The ground-state spin of V₁₆ as a truncated tetrahedron with capped hexagons

Sites 1, 2, 3, 4, 6, 7, 8, 9, 11, 12, 14, 16 are V⁴⁺ (s = 1/2); sites 5, 10, 13, 15 are V³⁺ (s = 1). H = Σ J Sᵢ·Sⱼ over 42 bonds (model values, cm⁻¹):
J = 200 on 1–2, 1–3, 1–6, 2–3, 2–12, 3–4, 4–8, 4–9, 6–7, 6–14, 7–8, 7–14, 8–9, 9–11, 11–12, 11–16, 12–16, 14–16
J = 60 on the path 12–13–…–16, 1–5, 1–13, 2–10, 2–13, 3–5, 3–10, 4–5, 4–10, 5–6, 5–7, 5–8, 6–13, 7–15, 8–15, 9–10, 9–15, 10–11, 10–12, 11–15, 13–16
Without diagonalizing, which total spin from 0 to 10 has the least energy E(S)? M is the total Sᶻ.

Bounds are rounded outwards (lower ones down, upper ones up). Differences and the percentage come from the printed bounds.

Lieb–Mattis fails on the loop 1–2–3–1, with its 3 antiferromagnetic bonds. A best collinear state turns 2, 3, 4, 6, 8, 11, 12, 14 down and frustrates 14 bonds, for an energy −1620 + 2×540 = −540 and |M| = 2. Others tie with it at |M| = 0. A matrix-product state certifies E(0) ≤ −1185.8. Any sector with a lower bound above that is out.

Split H − 360M into solvable pieces and their symmetry images, whose minima add up to a lower bound. S(A) sums the spins on the sites A, and a ⊗ b → c gives the sizes of two spins and of their sum. M′ is a piece's own M:
  80 S₁·S₆ − 80M′ is least at 1/2 ⊗ 1/2 → 0: 80×(−0.75) − 80×0 = −60; likewise S₂·S₁₂, S₃·S₄, S₇·S₈, S₉·S₁₁ and S₁₄·S₁₆
  100 S(1,2,3)² − 40M′ is least at spin 1/2: 100×0.75 − 40×(1/2) = 55; likewise S(4,8,9)², S(6,7,14)² and S(11,12,16)²
  30 S(1,5,6)² − 120M′ is least at spin 1: 30×2 − 120×1 = −60 [12 images]
Bonds in several pieces get their full J: 80 + 2×60 = 200 on 1–6 (and bonds equivalent by symmetry). The pieces' fields total 2×120 + 80 + 40 = 360 on 1, 2, 3, 4, 6, 7, 8, 9, 11, 12, 14, 16; 3×120 = 360 on 5, 10, 13, 15. Subtract the squares' s(s+1) terms, 2160. The sum is −6×60 + 4×55 − 12×60 − 2160 = −3020, so at M = S, E(S) ≥ −3020 + 360S. That reaches −1185.8 at S ≈ 5.10, and excludes S ≥ 6.

A moment bound minimizes ⟨H⟩ requiring only ⟨O†O⟩ ≥ 0 for spin polynomials O of a given degree (at degree 3, scalars and vectors on connected sites), and that S² acts as S(S+1) in the moments used. Optimality adds two facts about a sector's lowest state: ⟨[H, Sᵢ·Sⱼ×Sₖ]⟩ = 0, and ⟨[O, [H, O]]⟩ ≥ 0 for O = Σ c Sᵢ·Sⱼ. Certified bounds on E(S) (costs are for S = 2), with a dash where one wasn't run:
S | multiplets | degree 1 (9 moments, <0.1 s) ≥ | degree 2 (292, 0.4 s) ≥ | + optimality (292, 0.9 s) ≥ | + degree 3 (2877, 18 s) ≥ | trial ≤
0 | 4344 | −1944.1 | −1286.5 | −1262.4 | −1226.8 | −1185.8
1 | 11,139 | −1948.7 | −1299.1 | −1273.7 | −1234.1 | −1181.3
2 | 13,521 | −1958.0 | −1308.4 | −1280.3 | −1237.4 | −1184.6
3 | 11,670 | −1971.8 | −1282.6 | −1259.9 | −1218.7 | −1175.6
4 | 7746 | −1942.6 | −1172.4 | – | – | –
5 | 4026 | −1829.2 | −975.0 | – | – | –
The spins not listed are already excluded.

Degree 1 removes none; degree 2 removes S = 4 and 5; optimality removes none; degree 3 removes none. E(0) is enclosed to 41 cm⁻¹ (3.5% of 1185.8). The bounds don't decide among S = 0 to 3. The trial energy for S = 2 is 1.2 cm⁻¹ above that for 0, and E(2) is enclosed to 52.8.